The size of the ground state of the Cornell potential for strangeonium, from energies alone

In the continuum in three dimensions, H = −2∇² + V(r), in GeV and GeV⁻¹, for two quarks of mass 0.5, with V(r) = −0.25/r + 0.15r. Without its wavefunction, bound the ground state's kinetic energy ⟨T⟩, ⟨r²⟩, ⟨1/r⟩, the density at the origin, and the polarizability α, defined by the second-order shift −½αF² under a potential Fz. Each gap is relative to the middle of its interval.

Bounds are rounded outwards (lower ones down, upper ones up), and the least transition energy Δ is rounded down. Gaps and other percentages come from the printed numbers.

Validated node counts give 0.7406018 < E < 0.7406019 for the ground state, and put the lowest p level above 1.1408549. So every dipole transition costs at least Δ = 0.400253. The Thomas–Reiche–Kuhn sum Σ(Eₙ − E)|⟨n|z|0⟩|² = 2 then gives ⟨r²⟩ ≤ 6/Δ ≤ 14.991 and ⟨T⟩ ≥ 3Δ/4 ≥ 0.30018 (Bertlmann–Martin).

For any f, the ground-state energy E(δ) of H + δf is concave in δ, with slope ⟨f⟩ at 0. So ⟨f⟩ lies between (E(δ) − E)/δ and (E − E(−δ))/δ, which need only lower bounds on E(±δ) and the upper bound on E. A numerical wavefunction was used to choose the size of δ, but any δ gives valid bounds.

For f = T, which changes the mass:
δ | E(δ) above | lower | E(−δ) above | upper | gap
0.1 | 0.77048 | 0.298 | 0.70841 | 0.322 | 7.7%
0.02 | 0.7467492 | 0.3073 | 0.7343623 | 0.3120 | 1.5%
0.004 | 0.7418386 | 0.30917 | 0.7393614 | 0.31013 | 0.31%

For f = r², H − δf is unbounded below, which gives no upper bound:
δ | E(δ) above | lower
0.002 | 0.769244 | 14.32
0.0004 | 0.7464896 | 14.71
0.00008 | 0.7417863 | 14.805

For f = 1/r:
δ | E(δ) above | lower | E(−δ) above | upper | gap
0.1 | 0.77775 | 0.371 | 0.70240 | 0.383 | 3.2%
0.02 | 0.7481146 | 0.3756 | 0.7330475 | 0.3778 | 0.58%
0.004 | 0.7421077 | 0.37645 | 0.7390943 | 0.37690 | 0.12%

For f = V′ = 0.25/r² + 0.15:
δ | E(δ) above | lower | E(−δ) above | upper | gap
0.1 | 0.761386 | 0.2078 | 0.719634 | 0.2097 | 0.91%
0.02 | 0.7447730 | 0.20855 | 0.7364234 | 0.20893 | 0.18%
0.004 | 0.7414366 | 0.20867 | 0.7397667 | 0.20880 | 0.062%

From ⟨T⟩ ≤ 0.31013, Heisenberg's inequality gives ⟨r²⟩ ≥ 4.5/⟨T⟩ ≥ 14.510, and its Coulomb version gives ⟨1/r⟩ ≤ √(⟨T⟩/2) ≤ 0.39379. The first is exact for a Gaussian and the second for an exponential. At the uncertified true values, ⟨T⟩ ≈ 0.30965, ⟨r²⟩ ≈ 14.828 and ⟨1/r⟩ ≈ 0.37667, these two inequalities miss by 2.0% and 4.5%, while the sum rule misses ⟨r²⟩ by 1.1% and ⟨T⟩ by 3.1%.

Altogether 14.805 ≤ ⟨r²⟩ ≤ 14.991. Since α = 2Σ|⟨n|z|0⟩|²/(Eₙ − E), Cauchy–Schwarz with the sum rule gives α ≥ ⟨r²⟩²/9 ≥ 24.35 (Kirkwood), and replacing each denominator by Δ gives α ≤ 2⟨r²⟩/(3Δ) ≤ 24.97. By Schwinger's identity, |ψ(0)|² = ⟨V′⟩/(8π) is between 0.0083027 and 0.0083079.

The same steps for other parameters, each with its own small δ:
- V = −0.25/r + 0.2r has Δ = 0.4806 and 0.3604 ≤ ⟨T⟩ ≤ 0.3718, so 12.10 ≤ ⟨r²⟩ ≤ 12.49, which miss the uncertified 12.356 by 2.1% and 1.1%. Concavity gives ⟨r²⟩ ≥ 12.32, so 16.8 ≤ α ≤ 17.4.
- V = −0.4/r + 0.15r has Δ = 0.42442 and 0.3183 ≤ ⟨T⟩ ≤ 0.333, so 13.51 ≤ ⟨r²⟩ ≤ 14.14, which miss the uncertified 13.926 by 3.0% and 1.5%. Concavity gives ⟨r²⟩ ≥ 13.90, so 21.4 ≤ α ≤ 22.3.
- V = −0.4/r + 0.2r has Δ = 0.5068 and 0.3801 ≤ ⟨T⟩ ≤ 0.3963, so 11.35 ≤ ⟨r²⟩ ≤ 11.84, which miss the uncertified 11.675 by 2.8% and 1.4%. Concavity gives ⟨r²⟩ ≥ 11.64, so 15.0 ≤ α ≤ 15.6.
- V = −0.6/r + 0.15r has Δ = 0.45972 and 0.3447 ≤ ⟨T⟩ ≤ 0.3677, so 12.23 ≤ ⟨r²⟩ ≤ 13.06, which miss the uncertified 12.773 by 4.3% and 2.2%. Concavity gives ⟨r²⟩ ≥ 12.73, so 18.0 ≤ α ≤ 19.0.
- V = −0.6/r + 0.2r has Δ = 0.54474 and 0.4085 ≤ ⟨T⟩ ≤ 0.4332, so 10.38 ≤ ⟨r²⟩ ≤ 11.02, which miss the uncertified 10.800 by 3.9% and 2.0%. Concavity gives ⟨r²⟩ ≥ 10.77, so 12.8 ≤ α ≤ 13.5.